Borromean windows of AABC and its parts, in Morse wells

Particles move in the three-dimensional continuum at zero total momentum, with H = Σkᵢpᵢ² + gΣxᵢⱼ v(rᵢⱼ), p = −i∇ and v(r) = exp(−2r) − exp(−r). Here k = ħ²/2m is 1 for A, 1 for B and 1/2 for C, and x is 0.5 for AA, 1 for AB, 0.52 for AC and 0.75 for BC. Like particles are bosons. For AAB, AAC, ABC and AABC, numbered as written, bound the critical g above which H has negative spectrum. Which can be bound while none of their parts is?

Bounds are rounded outwards (lower ones down, upper ones up), which can only narrow a proved window. The table's ratios come from the printed bounds, and are also rounded outwards.

Counting nodes at zero energy shows that p² + gv first binds at g₀ ∈ [1.8283, 1.8284]. So a pair binds at g₀(kᵢ + kⱼ)/x, which is in [7.313, 7.314] for AA, [3.656, 3.657] for AB, [5.273, 5.275] for AC and [3.656, 3.657] for BC.
If the kinetic energy T is at least Σaᵢⱼpᵢⱼ², with each pᵢⱼ conjugate to rᵢⱼ, then H ≥ 0 for g ≤ g₀ min(a/x). The naive shares (kᵢ + kⱼ)/(number of bodies − 1) drop each pair's overall motion, and Hall and Post's (kᵢ + kⱼ)(mᵢ + mⱼ)/Σm do not. Better still, take a simplex with squared edges Dᵢⱼ, put (Dⱼₗ − Dᵢₗ)/2Dᵢⱼ of each spectator's pₗ into pᵢⱼ, match T whenever pᵢ = −pⱼ and the rest vanish, and tune D until a is nearly proportional to x. Shares and their equations are exact rationals, used unrounded, and decimals of a/x are rounded down. In the other direction, a trial state has negative energy above g = ⟨T⟩/⟨−Σxv⟩.

AAB. For AA and AB, the naive a/x = (2, 1) gives 1.828, and Hall and Post's (8/3, 4/3) gives 2.437. Edges D₁₂ = 26 and D₁₃ = 21 give p₁₂ = (p₁ − p₂)/2 and p₁₃ = (p₁ − p₃)/2 − (5/42)p₂. Matching needs
a₁₂ + (338/441) a₁₃ = 2
(1/4) a₁₂ + (505/441) a₁₃ = 2
so T = (668/841) p₁₂² + (1323/841) (p₁₃² + p₂₃²). Now a/x ≥ (1.588, 1.573), and nothing binds up to 2.875. A Gaussian with ⟨r²⟩ ≈ (23.1, 18.8) has ⟨T⟩ ≤ 0.4544 and ⟨Σxv⟩ ≤ −0.1061, so its energy is negative from g = 4.283.

AAC. For AA and AC, the naive a/x = (2, 1.442) gives 2.636, and Hall and Post's (2, 2.163) gives 3.656. Edges D₁₂ = 30 and D₁₃ = 23 give p₁₂ = (p₁ − p₂)/2 and p₁₃ = (p₁ − p₃)/2 − (7/46)p₂. Matching needs
a₁₂ + (450/529) a₁₃ = 2
(1/4) a₁₂ + (593/529) a₁₃ = 3/2
so T = (1022/961) p₁₂² + (1058/961) (p₁₃² + p₂₃²). Now a/x ≥ (2.126, 2.117), and nothing binds up to 3.870. A Gaussian with ⟨r²⟩ ≈ (23.3, 18.2) has ⟨T⟩ ≤ 0.3751 and ⟨Σxv⟩ ≤ −0.06507, so its energy is negative from g = 5.765.

ABC. For AB, AC and BC, the naive a/x = (1, 1.442, 1) gives 1.828, and Hall and Post's (1, 2.163, 3/2) gives 1.828. Edges D₁₂ = 51, D₁₃ = 50 and D₂₃ = 43 give p₁₂ = (p₁ − p₂)/2 − (7/102)p₃, p₁₃ = (p₁ − p₃)/2 − (2/25)p₂ and p₂₃ = (p₂ − p₃)/2 − (1/86)p₁. Matching needs
a₁₂ + 0.3364 a₁₃ + 0.2618 a₂₃ ≈ 2
0.3233 a₁₂ + a₁₃ + 0.2385 a₂₃ ≈ 1.5
0.1861 a₁₂ + 0.1764 a₁₃ + a₂₃ ≈ 1.5
so T ≈ 1.455 p₁₂² + 0.7687 p₁₃² + 1.094 p₂₃². Now a/x ≥ (1.455, 1.478, 1.458), and nothing binds up to 2.660. A Gaussian with ⟨r²⟩ ≈ (20.5, 20.3, 17.8) has ⟨T⟩ ≤ 0.3832 and ⟨Σxv⟩ ≤ −0.09655, so its energy is negative from g = 3.969.

AABC. For AA, AB, AC and BC, the naive a/x = (4/3, 2/3, 25/26, 2/3) gives 1.218, and Hall and Post's (8/5, 4/5, 45/26, 6/5) gives 1.462. Edges D₁₂ = 109, D₁₃ = 89, D₁₄ = 87 and D₃₄ = 71 give p₁₂ = (p₁ − p₂)/2, p₁₃ = (p₁ − p₃)/2 − (10/89)p₂ − (8/89)p₄, p₁₄ = (p₁ − p₄)/2 − (11/87)p₂ − (3/29)p₃ and p₃₄ = (p₃ − p₄)/2 − (1/71)(p₁ + p₂). Matching needs
a₁₂ + 0.7500 a₁₃ + 0.7848 a₁₄ ≈ 2
(1/4) a₁₂ + 1.1503 a₁₃ + 0.3647 a₁₄ + 0.2643 a₃₄ ≈ 2
(1/4) a₁₂ + 0.3485 a₁₃ + 1.1395 a₁₄ + 0.2361 a₃₄ ≈ 1.5
0.3364 a₁₃ + 0.3145 a₁₄ + a₃₄ ≈ 1.5
so T ≈ 0.6043 p₁₂² + 1.201 (p₁₃² + p₂₃²) + 0.6304 (p₁₄² + p₂₄²) + 0.8976 p₃₄². Now a/x ≥ (1.208, 1.201, 1.212, 1.196), and nothing binds up to 2.186. A Gaussian with ⟨r²⟩ ≈ (24.2, 19.9, 19.7, 16.5) has ⟨T⟩ ≤ 0.5943 and ⟨Σxv⟩ ≤ −0.1816, so its energy is negative from g = 3.273.

Sums of correlated Gaussians (their number and time in brackets) give upper bounds. The last column is the critical g relative to the g at which one of the cluster's pairs first binds, so it is at most 1.
cluster | critical g ≥ | ≤, small basis | ≤, large basis | ratio
AAB | 2.875 | 3.394 (8, 0.2 s) | 3.372 (32, 2.1 s) | [0.786, 0.923]
AAC | 3.870 | 4.633 (8, 0.2 s) | 4.608 (32, 1.7 s) | [0.733, 0.874]
ABC | 2.660 | 3.227 (8, 0.1 s) | 3.176 (32, 0.9 s) | [0.727, 0.869]
AABC | 2.186 | 2.800 (10, 0.3 s) | 2.774 (48, 11 s) | [0.597, 0.759]
AAB is bound with no bound part for 3.372 < g ≤ 3.656. AAC is bound with no bound part for 4.608 < g ≤ 5.273. ABC is bound with no bound part for 3.176 < g ≤ 3.656. AABC has negative spectrum before any pair does, but ABC is only excluded up to 2.660, so which of them binds first is undecided.